Checking a proposed bound for the Ising model in a tilted field on two triangles that share a side

Each site has a spin ½ with Pauli matrices X, Y, Z, and a string is a product of these. A bound on the lowest eigenvalue E₀ is claimed by adding the numbered lines. Is the proof sound, and is the claim true?
  (a) H = −Z₁Z₂ − Z₁Z₃ − 2Z₂Z₃ − Z₂Z₄ − Z₃Z₄ − 2X₁ − 3X₂ − 2X₃ − 2X₄ − Z₁ − Z₂ − 2Z₃ − Z₄
    (1) −2X₁ − Z₁ ≥ −√5, as these anticommute
    (2) −3X₂ − Z₂ − 2Z₂Z₃ ≥ −√14, as these anticommute
    (3) −Z₁Z₂ ≥ −1
    (4) −2X₃ − 2Z₃ ≥ −2√2, as these anticommute
    (5) −Z₁Z₃ ≥ −1
    (6) −2X₄ − Z₄ ≥ −√5, as these anticommute
    (7) −Z₂Z₄ ≥ −1
    (8) −Z₃Z₄ ≥ −1
    Claim: E₀ ≥ −4 − 2√2 − 2√5 − √14
  (b) H = −3Z₁Z₂ − 3Z₁Z₃ − 2Z₂Z₃ − 3Z₂Z₄ − 3Z₃Z₄ − X₁ − X₂ − X₃ − X₄ − Z₁ − 2Z₂ − 2Z₃ − Z₄
    (1) −2Z₂Z₃ − 2Z₂ − 2Z₃ ≥ −2, as the strings commute, and their product keeps the three terms from all being negative
    (2) −X₁ − 3Z₁Z₂ ≥ −√10, as these anticommute
    (3) −Z₁ ≥ −1
    (4) −X₂ − 3Z₂Z₄ ≥ −√10, as these anticommute
    (5) −X₃ − 3Z₁Z₃ ≥ −√10, as these anticommute
    (6) −X₄ − 3Z₃Z₄ ≥ −√10, as these anticommute
    (7) −Z₄ ≥ −1
    Claim: E₀ ≥ −4 − 4√10

Proved bounds are rounded outwards (lower ones down, upper ones up). Percentages come from the rounded numbers as printed.

(a) Line by line:
(1) (−2X₁ − Z₁)² = 5, so the minimum is −√5.
(2) Z₂ and Z₂Z₃ commute, and leave the cross term 2(−Z₂)(−2Z₂Z₃) = 4Z₃. The square is 14 + 4Z₃, so the minimum is −3√2, not −√14.
(3) (−Z₁Z₂)² = 1, so the minimum is −1.
(4) (−2X₃ − 2Z₃)² = 8, so the minimum is −2√2.
(5) (−Z₁Z₃)² = 1, so the minimum is −1.
(6) (−2X₄ − Z₄)² = 5, so the minimum is −√5.
(7) (−Z₂Z₄)² = 1, so the minimum is −1.
(8) (−Z₃Z₄)² = 1, so the minimum is −1.
The left sides add up to H. With line (2) corrected, the argument proves only E₀ ≥ −√5 − 3√2 − 1 − 2√2 − 1 − √5 − 1 − 1 = −4 − 5√2 − 2√5 ≥ −15.5433, against the claimed −4 − 2√2 − 2√5 − √14 ≈ −15.0422.

For an upper bound, take these blocks side by side (unnormalized, with Z = 1 on ↑):
  3|↑⟩ + |↓⟩ on site 1, with ⟨X₁⟩ = 3/5, ⟨Z₁⟩ = 4/5
  3|↑⟩ + |↓⟩ on site 2, with ⟨X₂⟩ = 3/5, ⟨Z₂⟩ = 4/5
  5|↑⟩ + |↓⟩ on site 3, with ⟨X₃⟩ = 5/13, ⟨Z₃⟩ = 12/13
  3|↑⟩ + |↓⟩ on site 4, with ⟨X₄⟩ = 3/5, ⟨Z₄⟩ = 4/5
A term's mean is the product of its parts' means in the blocks. This gives ⟨H⟩ = −(4/5)·(4/5) − (4/5)·(12/13) − 2·(4/5)·(12/13) − (4/5)·(4/5) − (12/13)·(4/5) − 2·(3/5) − 3·(3/5) − 2·(5/13) − 2·(3/5) − 4/5 − 4/5 − 2·(12/13) − 4/5 = −4371/325 ≤ −13.4492. That does not contradict the claim.

On any set of mutually anticommuting strings P, Σ⟨P⟩² ≤ 1, because the operator Σ⟨P⟩P has the mean Σ⟨P⟩² and squares to that same number. These inequalities can be added with weights. The weighted sets
  2 × {X₁, Z₁}
  2 × {X₂, Z₂}
  1 × {Z₁Z₂, X₁}
  1 × {Z₁Z₂, X₂}
  4 × {X₃, Z₃}
  2 × {Z₁Z₃, X₁}
  4 × {Z₂Z₃, X₂}
  2 × {X₄, Z₄}
  2 × {Z₂Z₄, X₄}
  1 × {Z₃Z₄, X₃}
  1 × {Z₃Z₄, X₄}
add up to 2⟨Z₁Z₂⟩² + 2⟨Z₁Z₃⟩² + 4⟨Z₂Z₃⟩² + 2⟨Z₂Z₄⟩² + 2⟨Z₃Z₄⟩² + 5⟨X₁⟩² + 7⟨X₂⟩² + 5⟨X₃⟩² + 5⟨X₄⟩² + 2⟨Z₁⟩² + 2⟨Z₂⟩² + 4⟨Z₃⟩² + 2⟨Z₄⟩² ≤ 22. By Cauchy–Schwarz, with each squared coupling divided by its coefficient in that sum,
  ⟨H⟩² ≤ 22·(1/2 + 1/2 + 4/4 + 1/2 + 1/2 + 4/5 + 9/7 + 4/5 + 4/5 + 1/2 + 1/2 + 4/4 + 1/2) = 7073/35,
so E₀ ≥ −14.2157. The claim is true, though its proof was not sound.

Hence −14.2157 ≤ E₀ ≤ −13.4492, a gap of 5.7% of the trial energy's depth below the spectrum's mean (at 0). Numerically (uncertified) E₀ ≈ −13.4961, so the lower bound has 94% of the slack.

(b) Line by line:
(1) (−Z₂Z₃)(−Z₂) = Z₃, so when the first two terms are negative the third is negative too. The least value is −6, not −2.
(2) (−X₁ − 3Z₁Z₂)² = 10, so the minimum is −√10.
(3) (−Z₁)² = 1, so the minimum is −1.
(4) (−X₂ − 3Z₂Z₄)² = 10, so the minimum is −√10.
(5) (−X₃ − 3Z₁Z₃)² = 10, so the minimum is −√10.
(6) (−X₄ − 3Z₃Z₄)² = 10, so the minimum is −√10.
(7) (−Z₄)² = 1, so the minimum is −1.
The left sides add up to H. With line (1) corrected, the argument proves only E₀ ≥ −6 − √10 − 1 − √10 − √10 − √10 − 1 = −8 − 4√10 ≥ −20.6492, against the claimed −4 − 4√10 ≈ −16.6491.

For an upper bound, take the state with Z₁ = Z₂ = Z₃ = Z₄ = 1. Only products of the fixed strings have nonzero means, so ⟨Z₁Z₂⟩ = ⟨Z₁Z₃⟩ = ⟨Z₂Z₃⟩ = ⟨Z₂Z₄⟩ = ⟨Z₃Z₄⟩ = 1, ⟨X₁⟩ = ⟨X₂⟩ = ⟨X₃⟩ = ⟨X₄⟩ = 0. This gives ⟨H⟩ = −3 − 3 − 2 − 3 − 3 − 1 − 2 − 2 − 1 = −20. That is below the claimed bound, so the claim is false.

Hence −20.6492 ≤ E₀ ≤ −20, a gap of 3.2% of the trial energy's depth below the spectrum's mean (at 0). Numerically E₀ ≈ −20.2429, so the lower bound has 63% of the slack.